Rydberg blockade on an 8-site fragment of the face-centred cubic lattice, at detuning Δ = 1

Among 8 atoms, the blockaded pairs are 1–3, 2–4, 3–4, 3–5, 3–6, 4–5, 4–6, 5–6, 5–7, 5–8, 6–7, 6–8, 7–8. No such pair may be doubly excited. In units of half the Rabi frequency, H = −Σ σˣᵢ − Δk on the allowed configurations, where k counts excited atoms and Δ = 1. Bound the lowest energy E₀.

Bounds, including those on Hψ/ψ, ⟨k⟩ and the cliques' levels, are rounded outwards (lower ones down, upper ones up). Widths come from the printed bounds.

Keeping the blockade only inside the cliques {1,3}, {2,4}, {5,6,7,8} enlarges the space, which can only lower the energy. Each clique is then a superatom whose drive grows as √size, with lowest level −(1 + √(1 + 4×4))/2 > −2.562 and −(1 + √(1 + 4×2))/2 = −2, so E₀ ≥ −2.562 − 2×2 = −6.562.

Off-diagonal elements are ≤ 0, so E₀ ≥ min Hψ/ψ for any ψ > 0 (Barta). The N(k) configurations with k excitations leave at most F(k) atoms free to be excited. Take ψ = 0.7ᵏ. Then Hψ/ψ (last column) is lowest for an excited set that leaves the most free:
k | N | such a set | its free atoms | F | −k/0.7 − k − 0.7F ≥
0 | 1 | {} | {1…8} | 8 | −5.6
1 | 8 | {1} | {2,4…8} | 6 | −6.63
2 | 15 | {1,2} | {5,6,7,8} | 4 | −7.66
3 | 8 | {1,2,5} | {} | 0 | −7.29
So this ψ gives E₀ ≥ −7.66. From above, ψ = 0.95ᵏ weights the rows by N×0.9025ᵏ ≈ 1, 7.22, 12.2, 5.88. The unrounded weights give ⟨k⟩ ≥ 1.873, so E₀ ≤ −(1 + 2/0.95)⟨k⟩ ≤ −5.81.

Now let ψ be any function of k. Barta gives E₀ ≥ −7.21 if every ratio r(k) = ψ(k+1)/ψ(k) has F(k)r(k) ≤ 7.21 − k − k/r(k−1). Rounding each down:
  r(0) = 7.21/8 → 0.901
  r(1) = (7.21 − 1 − 1/0.901)/6 → 0.85
  r(2) = (7.21 − 2 − 2/0.85)/4 → 0.714
and finally 7.21 − 3 − 3/0.714 ≈ 0.0083 ≥ 0. This is a tridiagonal eigenproblem with squared off-diagonals (k+1)F(k) = 8, 12, 12. Rayleigh's upper bound replaces F(k) by its mean (k+1)N(k+1)/N(k), giving 8, 2²×15/8 ≈ 7.50, 3²×8/15 ≈ 4.80.

Or each excited atom brings its own factor:
atoms | neighbours | factor | true occupation ≈
1, 2 | 1: {3} | 1.13 | 0.56
7, 8 | 7: {5,6,8} | 0.77 | 0.22
3, 4 | 3: {1,4,5,6} | 0.77 | 0.10
5, 6 | 5: {3,4,6,7,8} | 0.58 | 0.08
Of the 32 configurations, none is worse than the first of these three:
  none excited, all free: −2×1.13 − 4×0.77 − 2×0.58 ≥ −6.500
  {1,2,5} excited, none free: −3 − 2/1.13 − 1/0.58 ≥ −6.495
  {1} excited, {2,4…8} free: −1 − 1/1.13 − 1.13 − 3×0.77 − 2×0.58 ≥ −6.485
So E₀ ≥ −6.500, against −7.66 with one factor.

Barta's and Rayleigh's bounds, each optimized separately, with parameters counted after symmetry and widths relative to the 3.1168 that driving provably gains below −3:
  ψ(k), from the two tridiagonal eigenvalues (3 parameters): [−7.2069, −5.8448], 44%
  a factor per excited atom (4 parameters): [−6.4913, −6.0993], 13%
  × a function of k (6 parameters): [−6.2711, −6.1009], 5.5%
  × a factor per free atom (8 parameters): [−6.1461, −6.1166], 0.95%
  × second-neighbour pair factors (9 parameters): [−6.1432, −6.1167], 0.85%
  eigenvector (all 32 configurations): [−6.1169, −6.1168]

Elsewhere ψ(k) gives [−1.80, −1.65] at Δ = −4, [−5.36, −4.26] at Δ = 0, [−9.39, −7.96] at Δ = 2 and [−60.60, −60.23] at Δ = 20. For large Δ the ends approach −3Δ − 12/Δ and −3Δ − 4.80/Δ.